A wire with four sharp bends

A hard-walled strip of width 1 has mitred corners. Its centre line comes from infinity, turns 150° left at A, runs 4.5, turns 150° right at B, runs 3.5, turns 135° left at C, runs 2, turns 60° right at D, and goes on for ever. Bound the eigenvalues λₙ of −∇² below the continuum's edge π².

Bounds are rounded outwards (lower ones down, upper ones up), and the sector's radius is rounded down. Gaps and binding energies come from the printed numbers.

A 30° sector of radius 3.863 fits into the outer corner at A, out to the inner corner. The first zero of J₆ is below 9.937, so λ₁ ≤ (9.937/3.863)² ≤ 6.618, which is already below the edge.

Let the two leads start 1/4 beyond the first and last inner corners. Cut each lead off. A hard wall at the cut raises the levels. A Robin wall with the coefficient κ = √(t − ε), where t is that lead's threshold, can only lower any level that lies below the energy ε. With ε at the edge, finite elements (Lehmann–Goerisch from below, Ritz from above) bracket the count:

lead kept, in widths | Robin levels ≥ | hard levels ≤ | count | time
0 | 5.599, 5.838, 7.023, 10.04 | 5.750, 6.060, 7.067, 10.38 | 3 | 0.8 s
1/2 | 5.694, 5.894, 7.040, 9.987 | 5.717, 5.930, 7.051, 10.33 | 3 | 0.8 s
3/2 | 5.704, 5.908, 7.044, 9.936 | 5.709, 5.914, 7.047, 10.26 | 3 | 0.9 s

Putting ε at each level gives the lower bounds below, and trial tails that decay at the rate κ give the upper ones. Binding is the edge minus the upper bound.

n | κ | lower | upper | binding/edge | gap/binding
1 | 2.039 | 5.7026 | 5.7072 | 42.2% | 0.11%
2 | 1.988 | 5.9057 | 5.9123 | 40.1% | 0.17%
3 | 1.68 | 7.04594 | 7.04613 | 28.6% | 0.0067%

The earlier Robin levels give the slightly better λ₁ ≥ 5.704 and λ₂ ≥ 5.908.

By these tables, exactly three levels lie below the edge. By the same method, a lone bend has its lowest level in [9.7195, 9.7199] at 60°, [6.9769, 6.9784] at 135° and [5.8233, 5.8309] at 150°. So by the upper bounds λ₁ binds 1.03 times as strongly as the sharpest bend alone. The table gives the trial probabilities (uncertified).

n | AB | BC | CD | both ends
1 | 50.2% | 30.3% | 0.9% | 18.6%
2 | 46.4% | 21.1% | 0.9% | 31.6%
3 | 4.1% | 46.2% | 48.8% | 0.9%